An entropy bound for a polygonal well

(a) A particle in the plane has H = −∇² + N (ħ²/2m = 1), where N = max[|2y − 3x|, |−3x − y|, |−x − 3y|]. Enclose its lowest energy E₀.
(b) As in (a), with N = max[|y − 4x|, |−3x − y|, |−x − 3y|, |3x − 2y|].
(c) As in (a), with N = max[|y − 6x|, |−x − 3y|, |3x − 2y|].

Bounds are rounded outwards (lower ones down, upper ones up). Percentage gaps come from the rounded numbers as printed.

(a) Cut the polygon N ≤ 1 into triangles from the origin, which come in opposite pairs. Half of the polygon's sides are
  2y − 3x = 1 from (−1/11, 4/11) to (−1/3, 0): area 2/33, |∇N|² = 13
  −3x − y = 1 from (−1/3, 0) to (−1/4, −1/4): area 1/24, |∇N|² = 10
  −x − 3y = 1 from (−1/4, −1/4) to (1/11, −4/11): area 5/88, |∇N|² = 10
So its area is A = 2(2/33 + 1/24 + 5/88) = 7/22, and |∇N|² has the mean μ = 2(26/33 + 5/12 + 25/44)/(7/22) = 78/7.

The logarithmic Sobolev inequality and Gibbs's principle give βE₀ ≥ 2 + ln(πβ/Z) for every β > 0, where Z = ∫exp(−βN) = 2A/β². The best β makes the right side 3. The logarithmic Sobolev bound is E₀ ≥ 3(π/(2eA))^(1/3) = 3(11π/(7e))^(1/3) > 3.660.

The state exp(−aN²/2) has the energy μa + √(π/(4a)). The best width of the trial state gives E₀ ≤ 3(πμ/16)^(1/3) = 3(39π/56)^(1/3) < 3.895.

So 3.660 ≤ E₀ ≤ 3.895, a gap of 6.0% of the upper bound. A grid gives about 3.74 (uncertified).

(b) Half of the polygon's sides are
  y − 4x = 1 from (−1/5, 1/5) to (−2/7, −1/7): area 3/70, |∇N|² = 17
  −3x − y = 1 from (−2/7, −1/7) to (−1/4, −1/4): area 1/56, |∇N|² = 10
  −x − 3y = 1 from (−1/4, −1/4) to (1/11, −4/11): area 5/88, |∇N|² = 10
  3x − 2y = 1 from (1/11, −4/11) to (1/5, −1/5): area 3/110, |∇N|² = 13
So its area is A = 2(3/70 + 1/56 + 5/88 + 3/110) = 223/770, and |∇N|² has the mean μ = 2(51/70 + 5/28 + 25/44 + 39/110)/(223/770) = 2818/223.

The logarithmic Sobolev bound is E₀ ≥ 3(π/(2eA))^(1/3) = 3(385π/(223e))^(1/3) > 3.776.

The best width of the trial state gives E₀ ≤ 3(πμ/16)^(1/3) = 3(1409π/1784)^(1/3) < 4.062.

So 3.776 ≤ E₀ ≤ 4.062, a gap of 7.0% of the upper bound. A grid gives about 3.88 (uncertified).

(c) Half of the polygon's sides are
  y − 6x = 1 from (−1/9, 1/3) to (−4/19, −5/19): area 17/342, |∇N|² = 37
  −x − 3y = 1 from (−4/19, −5/19) to (1/11, −4/11): area 21/418, |∇N|² = 10
  3x − 2y = 1 from (1/11, −4/11) to (1/9, −1/3): area 1/198, |∇N|² = 13
So its area is A = 2(17/342 + 21/418 + 1/198) = 395/1881, and |∇N|² has the mean μ = 2(629/342 + 105/209 + 13/198)/(395/1881) = 9056/395.

The logarithmic Sobolev bound is E₀ ≥ 3(π/(2eA))^(1/3) = 3(1881π/(790e))^(1/3) > 4.20.

The best width of the trial state gives E₀ ≤ 3(πμ/16)^(1/3) = 3(566π/395)^(1/3) < 4.96.

So 4.20 ≤ E₀ ≤ 4.96, a gap of 15% of the upper bound. A grid gives about 4.48 (uncertified).